A local average in the hard-core lattice gas on the maple-leaf lattice

The infinite maple-leaf lattice has sites A to F in each cell (x,y). The bonds are A–B, A–C, A–D, A–E(0,−1), A–F(0,−1), B–C, B–D(−1,0), B–E(−1,0), B–F(0,−1), C–D, C–E(−1,0), C–F, D–E, D–F, E–F and their translates, where a bare letter means cell 0. Each site holds n = 0 or 1 particles. The Boltzmann weight has a factor (1 − nᵢnⱼ) for each bond. Bound ⟨nᵢ⟩ on site A, averaged over the lattice's symmetries, in any periodic Gibbs state.

Bounds are rounded outwards (lower ones down, upper ones up), and the gaps between them come from the printed numbers.

Averaging over lattice symmetries keeps a state Gibbs. In a Gibbs state any finite set of free sites has Boltzmann probabilities given its boundary (the Dobrushin–Lanford–Ruelle equations), but the boundary's distribution is unknown. So any quantity's average lies between its least and greatest conditional mean, and terms that average to zero by symmetry may be added to it first. The tables give these conditional means, with one boundary state for each distinct row of means, and in each ⟨X⟩ is the wanted average. Boundary states that break an exclusion, or leave the free sites no allowed state, cannot occur and are left out.

Let site 0 = A be free, with the boundary 1 = B, 2 = C, 3 = D, 4 = E(0,−1), 5 = F(0,−1). Take X = n₀, Y = (n₁ + n₂ + n₃ + n₄ + n₅)/5 and V = n₁. By symmetry ⟨X⟩ = ⟨Y⟩ and ⟨X⟩ = ⟨V⟩.
boundary | odds 0:1 | X | Y | V | X − (5/7)(X − Y) | X − (5/8)(X − Y) + (1/8)(X − V)
00000 | 1:1 | 1/2 | 0 | 0 | 1/7 | 1/4
00001 | 1:0 | 0 | 1/5 | 0 | 1/7 | 0.125
00101 | 1:0 | 0 | 2/5 | 0 | 0.286 | 1/4
10000 | 1:0 | 0 | 1/5 | 1 | 1/7 | 0
10010 | 1:0 | 0 | 2/5 | 1 | 0.286 | 0.125
10110 | 1:0 | 0 | 3/5 | 1 | 0.429 | 1/4
X − (5/7)(X − Y) is least at 00000, 00001 and 10000, so ⟨X⟩ ≥ 1/7. X − (5/8)(X − Y) + (1/8)(X − V) is greatest at 00000, 00101 and 10110, so ⟨X⟩ ≤ 1/4.

Let sites 0 = F(0,−1) and 1 = A be free, with the boundary 2 = B, 3 = C(0,−1), 4 = D(0,−1), 5 = E(0,−1), 6 = C, 7 = D. Take X = (n₀ + n₁)/2, Y = (n₂ + n₃ + n₄ + n₅ + n₆ + n₇)/6 and V = (n₂ + n₅)/2. By symmetry ⟨X⟩ = ⟨Y⟩ and ⟨X⟩ = ⟨V⟩.
boundary | odds 00:01:10 | X | Y | V | X − (3/7)(X − Y) − (1/7)(X − V) | X − (1/3)(X − Y)
000000 | 1:1:1 | 1/3 | 0 | 0 | 1/7 | 2/9
000001 | 1:0:1 | 1/4 | 1/6 | 0 | 0.179 | 2/9
000100 | 1:0:0 | 0 | 1/6 | 1/2 | 1/7 | 0.056
000101 | 1:0:0 | 0 | 1/3 | 1/2 | 0.214 | 0.111
001001 | 1:0:0 | 0 | 1/3 | 0 | 1/7 | 0.111
010101 | 1:0:0 | 0 | 1/2 | 1/2 | 0.286 | 0.167
100100 | 1:0:0 | 0 | 1/3 | 1 | 0.286 | 0.111
100101 | 1:0:0 | 0 | 1/2 | 1 | 0.357 | 0.167
110101 | 1:0:0 | 0 | 2/3 | 1 | 0.429 | 2/9
X − (3/7)(X − Y) − (1/7)(X − V) is least at 000000, 000100 and 001001, so ⟨X⟩ ≥ 1/7. X − (1/3)(X − Y) is greatest at 000000, 000001 and 110101, so ⟨X⟩ ≤ 2/9.

Let sites 0 = A, 1 = B and 2 = C be free, with the boundary 3 = D, 4 = E(0,−1), 5 = F(0,−1), 6 = D(−1,0), 7 = E(−1,0), 8 = F. Take X = (n₀ + n₁ + n₂)/3, Y = (n₃ + n₄ + n₅ + n₆ + n₇ + n₈)/6 and V = (n₃ + n₅ + n₇)/3. By symmetry ⟨X⟩ = ⟨Y⟩ and ⟨X⟩ = ⟨V⟩.
boundary | odds 000:001:010:100 | X | Y | V | X − (3/7)(X − Y) | X − (1/5)(X − V)
000000 | 1:1:1:1 | 1/4 | 0 | 0 | 1/7 | 1/5
000001 | 1:0:1:1 | 2/9 | 1/6 | 0 | 0.198 | 0.178
000010 | 1:0:0:1 | 1/6 | 1/6 | 1/3 | 0.167 | 1/5
000011 | 1:0:0:1 | 1/6 | 1/3 | 1/3 | 0.238 | 1/5
000101 | 1:0:0:1 | 1/6 | 1/3 | 0 | 0.238 | 0.133
001001 | 1:0:0:0 | 0 | 1/3 | 1/3 | 1/7 | 0.067
001010 | 1:0:0:0 | 0 | 1/3 | 2/3 | 1/7 | 0.133
001011 | 1:0:0:0 | 0 | 1/2 | 2/3 | 0.214 | 0.133
001101 | 1:0:0:0 | 0 | 1/2 | 1/3 | 0.214 | 0.067
010101 | 1:0:0:0 | 0 | 1/2 | 0 | 0.214 | 0
101010 | 1:0:0:0 | 0 | 1/2 | 1 | 0.214 | 1/5
X − (3/7)(X − Y) is least at 000000, 001001 and 001010, so ⟨X⟩ ≥ 1/7. X − (1/5)(X − V) is greatest at 000000, 000010 and two other rows, so ⟨X⟩ ≤ 1/5.

Using every such identity gives a linear program for the boundary states' probabilities. Each row below adds one set of free sites, which replaces any that it contains. Gaps are relative to |⟨nᵢ⟩|, which is 0.177 at the last row's midpoint.
region added | unknowns | ⟨nᵢ⟩ ≥ | ⟨nᵢ⟩ ≤ | gap | time
each single site | 13 | 0.142 | 0.250 | 61% | <0.01 s
F(0,−1), A | 15 | 0.142 | 0.211 | 39% | <0.01 s
A, B | 39 | 0.142 | 0.201 | 33% | 0.02 s
A, D | 73 | 0.142 | 0.193 | 29% | 0.05 s
A, B, C | 60 | 0.142 | 0.193 | 29% | 0.03 s
E(−1,0), A, B | 90 | 0.166 | 0.187 | 12% | 0.05 s
A, B, C, D | 45 | 0.166 | 0.187 | 12% | 0.02 s
D(−1,0), E(−1,0), A, B, C | 72 | 0.171 | 0.184 | 7.3% | 0.02 s
D(−1,0), E(−1,0), F(−1,0), A, B, C | 45 | 0.171 | 0.184 | 7.3% | 0.01 s
A, B, C, D, E, F, A(0,1) | 135 | 0.1724 | 0.1806 | 4.6% | 0.05 s

In row 10, the range is [0.0000, 0.5001] from one region and its own symmetries alone, [0.1621, 0.1838] with identities between single sites and [0.1724, 0.1806] with those between pairs. The largest shifts, in total variation, that each neighbour alone can cause in a site's distribution sum to as much as 5×1/2 = 2.50, so Dobrushin's criterion does not apply. With an added weight w^(nᵢ) for each site, row 10 gives [0.1630, 0.1694] at w = 4/5, [0.1668, 0.1739] at w = 7/8, [0.1777, 0.1872] at w = 8/7 and [0.1811, 0.1916] at w = 5/4.